Levels of a spiked oscillator, bounded by its classical partition function

In the continuum in three dimensions, H = −∇² + V(r) (ħ = 1, mass ½), with V(r) = r² + 0.1/r⁴. Bound the lowest level E for ℓ = 0, 1, 2, 4, 5, 7 and 9, from integrals of the Boltzmann factor e^(−tV). Errors, in brackets, are relative to the kinetic energy.

Bounds are rounded outwards (lower ones down, upper ones up). Errors come from the printed numbers, unless stated otherwise; those marked "under" are worst cases, rounded up.

Dividing out r^ℓ makes each of these levels a ground state in D = 3 + 2ℓ dimensions. There the classical partition function is Z = cJ/t^(D/2), with J = ∫r^(D−1) e^(−tV) dr and c = 2^(1−D)/Γ(D/2). Golden–Thompson gives e^(−tE) ≤ Z for every t (Symanzik's bound). One can instead bound the kinetic energy by the density's entropy (log-Sobolev), and then use Gibbs' variational principle. That raises the bound to E ≥ (D ln(e/2) − ln Z)/t, which is exact for an oscillator. For comparison, Hardy's inequality gives E ≥ min[V + 0.25(D − 2)²/r²]. From above, ψ = e^(−tV/2) has the energy ⟨V⟩ + 0.25t²⟨V′²⟩, where V′ = 2r − 0.4/r⁵. Integrals are enclosed in interval arithmetic, and errors are measured from the middle of a validated node count's interval.

For ℓ = 0, D = 3, c = 1/(2√π) and 3.575 < E < 3.576, with a kinetic energy near 1.42.
- Hardy's inequality gives the minimum of V + 0.25/r², at r ≈ 0.85, so E ≥ 1.26 (163%).
- Symanzik, at t = 1.5: J ≈ 0.1549 and ln Z ≈ −3.739, so E ≥ 2.49 (76%).
- Log-Sobolev, at t = 1.1: J ≈ 0.2952, so tE is at least about 0.921 + 2.629, and E ≥ 3.22 (25%). Numerically, Gibbs' step causes 35% of the unrounded error.
- The trial state, at t = 0.72: ⟨V⟩ ≈ 2.398 and ⟨V′²⟩ ≈ 12.260, so E ≤ 3.99 (29%).

The log-Sobolev bound in the other sectors:
ℓ | c | t | J | ln Z | lower
1 | 1/(12√π) | 1 | 0.62363 | −3.5295 | 5.063 (1.3%)
2 | 1/(120√π) | 1.01 | 1.56649 | −4.94585 | 7.0235 (0.071%)
4 | 1/(30240√π) | 1.001 | 25.864154 | −7.6419250 | 11.006299 (0.00068%)
5 | 1/(665280√π) | 1.0006 | 142.805399 | −9.02274420 | 13.0040284 (0.00012%)
7 | 1/(518918400√π) | 1.0002 | 6990.936241 | −11.788952210 | 17.00204973 (0.000010%)
9 | 1/(670442572800√π) | 1.0001 | 565344.08941 | −14.5594289455 | 21.00123802 (under 3×10⁻⁶%)

The other two lower bounds, the trial state's upper bound, and the true level with its uncertified kinetic energy:
ℓ | Hardy | Symanzik | trial state | E between | ⟨T⟩
1 | 3.04 (85%) | 3.77 (55%) | 5.22 (5.1%) | 5.0952 and 5.0953 | 2.43
2 | 5.01 (58%) | 5.19 (53%) | 7.046 (0.58%) | 7.02596 and 7.02597 | 3.47
4 | 9.00 (37%) | 8.10 (53%) | 11.00674 (0.0074%) | 11.0063360 and 11.0063362 | 5.49
5 | 11.00 (31%) | 9.56 (53%) | 13.004111 (0.0011%) | 13.00403643 and 13.00403644 | 6.50
7 | 15.00 (24%) | 12.50 (53%) | 17.0020561 (0.000065%) | 17.00205059 and 17.00205060 | 8.50
9 | 19.0 (19%) | 15.4 (53%) | 21.00123909 (8.5×10⁻⁶%) | 21.0012381 and 21.0012383 | 10.5

Hardy beats Symanzik for ℓ = 4, 5, 7 and 9, but never beats log-Sobolev here.